A sum of squares for the Ising model in a tilted field on a star with four arms

Each site has a spin ½ with Pauli matrices X, Y, Z, and a string is a product of these. Enclose the lowest eigenvalue E₀ of
  (a) H = −Z₁Z₂ − Z₁Z₃ − Z₁Z₄ − Z₁Z₅ − X₁ − X₂ − X₃ − X₄ − X₅ − 2Z₁ − 2Z₂ − 2Z₃ − 2Z₄ − 2Z₅
  (b) H = −4Z₁Z₂ − Z₁Z₃ − 4Z₁Z₄ − Z₁Z₅ − 4X₁ − X₂ − X₃ − X₄ − X₅ − Z₁ − 2Z₂ − Z₃ − 2Z₄ − Z₅

Bounds are rounded outwards (lower ones down, upper ones up). Unless stated otherwise, percentages come from the rounded numbers as printed.

(a) Giving each term its own lowest eigenvalue, E₀ ≥ −19. The aim is to write the energy as a constant plus squares A†A, whose means cannot be negative. H is unchanged by the site permutations (2 3 4 5) and (2 3). Average the ground state over the group that these generate, and write ≃ between operators that then have equal means. Then H ≃ −4Z₁Z₂ − X₁ − 4X₂ − 2Z₁ − 8Z₂. In A†A, two strings with real coefficients leave a cross term only if they commute, and a relative factor i reverses that. Take
  A₁ = 5 − 3X₂ + 2Z₁ − 6Z₂ − iZ₁Y₂
    A₁†A₁ = 75 − 30X₂ + 20Z₁ − 60Z₂ − 30Z₁Z₂
  A₂ = 4 − 4Z₁ + iY₁
    A₂†A₂ = 33 − 32Z₁ − 8X₁
Let W = 16A₁†A₁ + 15A₂†A₂, and compare it with the energy term by term:
operator | coefficient in W | in 120H
Z₁Z₂ | 16·(−30) = −480 | −480
X₁ | 15·(−8) = −120 | −120
X₂ | 16·(−30) = −480 | −480
Z₁ | 16·20 + 15·(−32) = −160 | −240
Z₂ | 16·(−60) = −960 | −960
1 | 16·75 + 15·33 = 1695 | 0
So 120H ≃ W − 1695 − 80Z₁. As ⟨W⟩ ≥ 0 and no string's mean exceeds 1 in size, E₀ ≥ (−1695 − 80)/120 = −355/24 ≥ −14.7917.

For an upper bound, take these blocks side by side (unnormalized, with Z = 1 on ↑):
  7|↑↑↑⟩ + |↑↑↓⟩ + |↑↓↑⟩ + |↓↑↑⟩ on sites 1, 3 and 4, with ⟨X₁⟩ = ⟨X₃⟩ = ⟨X₄⟩ = 7/26, ⟨Z₁⟩ = ⟨Z₃⟩ = ⟨Z₄⟩ = 25/26, ⟨Z₁Z₃⟩ = ⟨Z₁Z₄⟩ = 12/13
  5|↑⟩ + |↓⟩ on site 2, with ⟨X₂⟩ = 5/13, ⟨Z₂⟩ = 12/13
  5|↑⟩ + |↓⟩ on site 5, with ⟨X₅⟩ = 5/13, ⟨Z₅⟩ = 12/13
A term's mean is the product of its parts' means in the blocks. This gives ⟨H⟩ = −(25/26)·(12/13) − 12/13 − 12/13 − (25/26)·(12/13) − 7/26 − 5/13 − 7/26 − 7/26 − 5/13 − 2·(25/26) − 2·(12/13) − 2·(25/26) − 2·(25/26) − 2·(12/13) = −4955/338 ≤ −14.6597.

Hence −14.7917 ≤ E₀ ≤ −14.6597, a gap of 0.90% of the trial energy's depth below the spectrum's mean (at 0). Numerically (uncertified) E₀ ≈ −14.7356, so the upper bound has 58% of the slack. Of the unrounded lower bound's slack in the ground state, in shares rounded to add up, the squares in turn hold 59%, 23%, and the leftover terms 18%.

(b) Term by term, E₀ ≥ −25. H is unchanged by the site permutations (2 4) and (3 5). Average the ground state over the group that these generate, and write ≃ between operators that then have equal means. Then H ≃ −8Z₁Z₂ − 2Z₁Z₃ − 4X₁ − 2X₂ − 2X₃ − Z₁ − 4Z₂ − 2Z₃. Take
  A₁ = 2 − Z₁Z₅ − X₅ − Z₅
    A₁² = 7 − 4Z₁Z₅ − 4X₅ − 4Z₅ + 2Z₁ ≃ 7 − 4Z₁Z₃ − 4X₃ − 4Z₃ + 2Z₁
  A₂ = 5 − 2X₄ − 5Z₄
    A₂² = 54 − 20X₄ − 50Z₄ ≃ 54 − 20X₂ − 50Z₂
  A₃ = 1 − 5Z₁ + 4Z₂ + 2iY₁
    A₃†A₃ = 46 − 10Z₁ + 8Z₂ − 40Z₁Z₂ − 20X₁
Let W = 5A₁² + A₂² + 2A₃†A₃:
operator | in W | in 10H
Z₁Z₂ | 2·(−40) = −80 | −80
Z₁Z₃ | 5·(−4) = −20 | −20
X₁ | 2·(−20) = −40 | −40
X₂ | −20 | −20
X₃ | 5·(−4) = −20 | −20
Z₁ | 5·2 + 2·(−10) = −10 | −10
Z₂ | −50 + 2·8 = −34 | −40
Z₃ | 5·(−4) = −20 | −20
1 | 5·7 + 54 + 2·46 = 181 | 0
So 10H ≃ W − 181 − 6Z₂. Thus E₀ ≥ (−181 − 6)/10 = −187/10 = −18.7.

For an upper bound, take these blocks side by side:
  7|↑↑↑⟩ + |↑↑↓⟩ + |↑↓↑⟩ + |↓↑↑⟩ on sites 1, 2 and 4, with ⟨X₁⟩ = ⟨X₂⟩ = ⟨X₄⟩ = 7/26, ⟨Z₁⟩ = ⟨Z₂⟩ = ⟨Z₄⟩ = 25/26, ⟨Z₁Z₂⟩ = ⟨Z₁Z₄⟩ = 12/13
  4|↑⟩ + |↓⟩ on site 3, with ⟨X₃⟩ = 8/17, ⟨Z₃⟩ = 15/17
  4|↑⟩ + |↓⟩ on site 5, with ⟨X₅⟩ = 8/17, ⟨Z₅⟩ = 15/17
This gives ⟨H⟩ = −4·(12/13) − (25/26)·(15/17) − 4·(12/13) − (25/26)·(15/17) − 4·(7/26) − 7/26 − 8/17 − 7/26 − 8/17 − 25/26 − 2·(25/26) − 15/17 − 2·(25/26) − 15/17 = −8049/442 ≤ −18.2104.

Hence −18.7 ≤ E₀ ≤ −18.2104, a gap of 2.7% of the trial energy's depth below the spectrum's mean (at 0). Numerically E₀ ≈ −18.3714, so the lower bound has 67% of the slack. The squares hold 23%, 38%, 36%, and the leftover terms 3%.